Anticommuting sets for the transverse-field Ising model on the complete bipartite graph of 2 + 3 sites

Each site has a spin ½ with Pauli matrices X, Y, Z, and a string is a product of these. Enclose the lowest eigenvalue E₀ of
  (a) H = 2Z₁Z₃ + 3Z₁Z₄ + 2Z₁Z₅ + 2Z₂Z₃ + 3Z₂Z₄ + 2Z₂Z₅ − 3X₁ − 3X₂ − 3X₃ − 3X₄ − 4X₅
  (b) H = −2Z₁Z₃ − 2Z₁Z₄ − 2Z₁Z₅ − 2Z₂Z₃ − 2Z₂Z₄ − 2Z₂Z₅ − 3X₁ − 3X₂ − 3X₃ − 3X₄ − 3X₅

Bounds are rounded outwards (lower ones down, upper ones up). Percentages come from the rounded numbers as printed.

(a) Giving each term its own lowest eigenvalue, E₀ ≥ −30. These terms anticommute:
  Z₁Z₃ with X₁, X₃
  Z₁Z₄ with X₁, X₄
  Z₁Z₅ with X₁, X₅
  Z₂Z₃ with X₂, X₃
  Z₂Z₄ with X₂, X₄
  Z₂Z₅ with X₂, X₅
A sum Σ aP of mutually anticommuting strings squares to Σ a², so it is at least −√(Σ a²). Splitting the terms into such groups,
  −3X₁ + 2Z₁Z₃ ≥ −√(9 + 4) = −√13
  −3X₂ + 3Z₂Z₄ ≥ −√(9 + 9) = −3√2
  −3X₃ + 2Z₂Z₃ ≥ −√(9 + 4) = −√13
  −3X₄ + 3Z₁Z₄ ≥ −√(9 + 9) = −3√2
  −4X₅ + 2Z₁Z₅ ≥ −√(16 + 4) = −2√5
  2Z₂Z₅ ≥ −2
and E₀ ≥ −2 − 6√2 − 2√5 − 2√13 ≥ −22.1686.

Putting a = ⟨P⟩ gives Σ⟨P⟩² ≤ 1 on any such set. These inequalities can be added with weights, even where the sets overlap. The weighted sets
  2 × {Z₁Z₃, X₁}
  1 × {Z₁Z₃, X₃}
  3 × {Z₂Z₃, X₃}
  1 × {Z₁Z₄, X₁}
  3 × {Z₁Z₄, X₄}
  4 × {Z₂Z₄, X₂}
  1 × {Z₂Z₄, X₄}
  1 × {Z₁Z₅, X₁}
  2 × {Z₁Z₅, X₅}
  3 × {Z₂Z₅, X₅}
add up to 3⟨Z₁Z₃⟩² + 4⟨Z₁Z₄⟩² + 3⟨Z₁Z₅⟩² + 3⟨Z₂Z₃⟩² + 5⟨Z₂Z₄⟩² + 3⟨Z₂Z₅⟩² + 4⟨X₁⟩² + 4⟨X₂⟩² + 4⟨X₃⟩² + 4⟨X₄⟩² + 5⟨X₅⟩² ≤ 21. By Cauchy–Schwarz, with each squared coupling divided by its coefficient in that sum,
  ⟨H⟩² ≤ 21·(4/3 + 9/4 + 4/3 + 4/3 + 9/5 + 4/3 + 9/4 + 9/4 + 9/4 + 9/4 + 16/5) = 1813/4,
so E₀ ≥ −7√37/2 ≥ −21.2897.

For an upper bound, take these blocks side by side (unnormalized, with Z = 1 on ↑):
  3|↑↑⟩ + 7|↑↓⟩ + |↓↑⟩ + 2|↓↓⟩ on sites 1 and 3, with ⟨X₁⟩ = 34/63, ⟨Z₁⟩ = 53/63, ⟨X₃⟩ = 46/63, ⟨Z₃⟩ = −43/63, ⟨Z₁Z₃⟩ = −37/63
  2|↑↑⟩ + 7|↑↓⟩ + |↓↑⟩ + 2|↓↓⟩ on sites 2 and 4, with ⟨X₂⟩ = ⟨X₄⟩ = 16/29, ⟨Z₂⟩ = 24/29, ⟨Z₄⟩ = −24/29, ⟨Z₂Z₄⟩ = −21/29
  |↑⟩ + 2|↓⟩ on site 5, with ⟨X₅⟩ = 4/5, ⟨Z₅⟩ = −3/5
A term's mean is the product of its parts' means in the blocks. This gives ⟨H⟩ = 2·(−37/63) + 3·(53/63)·(−24/29) + 2·(53/63)·(−3/5) + 2·(24/29)·(−43/63) + 3·(−21/29) + 2·(24/29)·(−3/5) − 3·(34/63) − 3·(16/29) − 3·(46/63) − 3·(16/29) − 4·(4/5) ≤ −18.8879.

Hence −21.2897 ≤ E₀ ≤ −18.8879, a gap of 13% of the trial energy's depth below the spectrum's mean (at 0). Numerically (uncertified) E₀ ≈ −19.5866, so the lower bound has 71% of the slack. In the numerical ground state the sets have Σ⟨P⟩² ≈ 0.74, 0.90, 0.90, 0.85, 0.85, 0.85, 0.85, 0.67, 0.92, 0.92. Equality in the bound would need, among other things, ⟨Z₁Z₅⟩ ≈ −0.66, ⟨Z₂Z₅⟩ ≈ −0.66 and ⟨X₁⟩ ≈ 0.74, where that state has −0.50, −0.50 and 0.65.

(b) Term by term, E₀ ≥ −27. Grouping the terms,
  −3X₁ − 2Z₁Z₃ ≥ −√(9 + 4) = −√13
  −3X₂ − 2Z₂Z₄ ≥ −√(9 + 4) = −√13
  −3X₃ − 2Z₂Z₃ ≥ −√(9 + 4) = −√13
  −3X₄ − 2Z₁Z₄ ≥ −√(9 + 4) = −√13
  −3X₅ − 2Z₁Z₅ ≥ −√(9 + 4) = −√13
  −2Z₂Z₅ ≥ −2
and E₀ ≥ −2 − 5√13 ≥ −20.0278.

The weighted sets
  2 × {Z₁Z₃, X₁}
  3 × {Z₁Z₃, X₃}
  2 × {Z₂Z₃, X₂}
  3 × {Z₂Z₃, X₃}
  5 × {Z₁Z₄, X₄}
  4 × {Z₂Z₄, X₂}
  1 × {Z₂Z₄, X₄}
  4 × {Z₁Z₅, X₁}
  1 × {Z₁Z₅, X₅}
  5 × {Z₂Z₅, X₅}
add up to 5⟨Z₁Z₃⟩² + 5⟨Z₁Z₄⟩² + 5⟨Z₁Z₅⟩² + 5⟨Z₂Z₃⟩² + 5⟨Z₂Z₄⟩² + 5⟨Z₂Z₅⟩² + 6⟨X₁⟩² + 6⟨X₂⟩² + 6⟨X₃⟩² + 6⟨X₄⟩² + 6⟨X₅⟩² ≤ 30. By Cauchy–Schwarz,
  ⟨H⟩² ≤ 30·(4/5 + 4/5 + 4/5 + 4/5 + 4/5 + 4/5 + 9/6 + 9/6 + 9/6 + 9/6 + 9/6) = 369,
so E₀ ≥ −3√41 ≥ −19.2094.

For an upper bound, take these blocks side by side:
  |↑↑⟩ + 2|↑↓⟩ + 2|↓↑⟩ + 6|↓↓⟩ on sites 1 and 3, with ⟨X₁⟩ = ⟨X₃⟩ = 28/45, ⟨Z₁⟩ = ⟨Z₃⟩ = −7/9, ⟨Z₁Z₃⟩ = 29/45
  |↑↑⟩ + 2|↑↓⟩ + 2|↓↑⟩ + 6|↓↓⟩ on sites 2 and 4, with ⟨X₂⟩ = ⟨X₄⟩ = 28/45, ⟨Z₂⟩ = ⟨Z₄⟩ = −7/9, ⟨Z₂Z₄⟩ = 29/45
  2|↑⟩ + 5|↓⟩ on site 5, with ⟨X₅⟩ = 20/29, ⟨Z₅⟩ = −21/29
This gives ⟨H⟩ = −2·(29/45) − 2·(−7/9)·(−7/9) − 2·(−7/9)·(−21/29) − 2·(−7/9)·(−7/9) − 2·(29/45) − 2·(−7/9)·(−21/29) − 3·(28/45) − 3·(28/45) − 3·(28/45) − 3·(28/45) − 3·(20/29) ≤ −16.7860.

Hence −19.2094 ≤ E₀ ≤ −16.7860, a gap of 14% of the trial energy's depth below the spectrum's mean (at 0). Numerically E₀ ≈ −17.6059, so the lower bound has 66% of the slack. In the ground state the sets have Σ⟨P⟩² ≈ 0.79, 0.89, 0.79, 0.89, 0.89, 0.79, 0.89, 0.79, 0.89, 0.89. Equality in the bound would need, among other things, ⟨Z₁Z₃⟩ ≈ 0.62, ⟨Z₁Z₄⟩ ≈ 0.62 and ⟨Z₁Z₅⟩ ≈ 0.62, where that state has 0.51, 0.51 and 0.51.